Is there a gap in a qutrit chain with the move 02 ↔ 11?

Each site of an infinite chain has the states |0⟩, |1⟩, |2⟩, and H = Σhᵢ, where hᵢ acts on 2 consecutive sites as P₁ + P₂, with orthogonal projectors on
P₁: 2|02⟩ − |11⟩
P₂: the span of |20⟩, |22⟩
Bound Δ, the infimum of the positive spectrum over all finite defects and domain walls between zero-energy states.

All bounds are rounded outwards (lower ones down, upper ones up). The percentage width comes from the printed bounds, as does the percentage after “at least”, which is rounded down.

The moves conserve the count N(1) + 2N(2). Up to period 3, the repeating patterns on which no term acts are 0, 01, 12 and 001.

Upper bounds. H maps a finite defect in such patterns only to other shapes and positions of it, and any positive level among these is at least Δ. A search of thousands of defects for low levels gave these examples:
- …000 22 000… and …000 112 000… form a closed class, which stays in place. On it 5H = [[14,−2], [−2,6]]. Here the lowest level is (10 − 2√5)/5 ≤ 1.106.
- …000 2 000… and …000 11 000… form a closed class, which stays in place. On it 5H = [[9,−2], [−2,1]]. Here the lowest level is (5 − 2√5)/5 ≤ 0.1056.
- …000 21 000…, …000 111 000… and …000 102 000… form a closed class, which stays in place. On it 5H = [[4,−2,0], [−2,2,−2], [0,−2,9]]. Here the lowest level is (5 − √21)/5 ≤ 0.0834849.

On 3 sites, h₁+h₂ splits the strings on which it acts into connected classes:
002 011: [[4,−2], [−2,1]]/5, eigenvalues 0, 1
020 110 (and 2 more with this spectrum): [[9,−2], [−2,1]]/5, characteristic polynomial 5x² − 10x + 1, eigenvalues (5 − 2√5)/5, (5 + 2√5)/5
021 102 111: [[4,0,−2], [0,4,−2], [−2,−2,2]]/5, eigenvalues 0, 4/5, 6/5
120 (and 4 more with this spectrum): 1
220 (and 1 more with this spectrum): 2

Lower bounds. Let εₘ be the least nonzero level of m consecutive terms with open ends. Terms more than 1 apart commute, so their products are ≥ 0, and ‖h‖ ≤ 1. Squaring the block and adding its translates, as Knabe did, then gives Δ ≥ (mεₘ − 1)/(m − 1), which no length below makes positive. More flexibly, a semidefinite program makes Σᵢⱼhᵢhⱼ/(m − |i − j|) − γΣhᵢ/m + Y⊗1 − 1⊗Y ≥ 0 on the block, where Y acts on the excited states of m − 1 terms, within each class of strings that they connect. Over all translates Y cancels and only distant products are missing, so H² ≥ γH and Δ ≥ γ.
m | largest matrix | εₘ ≥ | in the class of | unknowns in Y | γ | seconds
2 | 3 | 0.1055 | 020 | 3 | fails (≈ −0.79) | 0.02
3 | 5 | 0.0205 | 0202 | 20 | fails (≈ −0.20) | 0.04
4 | 8 | 0.0205 | 00202 | 94 | 0.0612 | 0.4
5 | 13 | 0.0205 | 000202 | 364 | 0.0834848 | 2
6 | 21 | 0.0205 | 0000202 | – | not run | 0.2
7 | 34 | 0.0205 | 00000202 | – | not run | 0.6

What mattered at m = 5. Each version of that inequality is limited by a worst block state (uncertified), whose products at distance 0, 1, … add up to about the best γ, in units of its energy. With Y = 0 it has ≈0, ≈0, 20, 60, 20% of its energy on successive terms (averaged over degenerate states), whereas Y forces equal shares.
version | % of its energy in the leading parts of h | products by distance | γ
Y = 0 | P₂: 60, P₁: 40 | 1.000, −1.399, 0.245, ≈0, ≈0 | none
no products beyond distance 1 | P₁: 51, P₂: 49 | 1.000, −1.321 | none
full | P₁: 52, P₂: 48 | 1.0000, −0.9165, ≈0, ≈0, ≈0 | 0.0834848

So 0.0834848 ≤ Δ ≤ 0.0834849, a width of under 0.001% of the upper bound. The level ε₇ ≤ 0.0206, with ≈0, ≈0, ≈0, ≈0, 20, 60, 20% of its energy on successive terms (averaged over its degenerate states), lies at least 75% below Δ: the ends put it inside the bulk gap.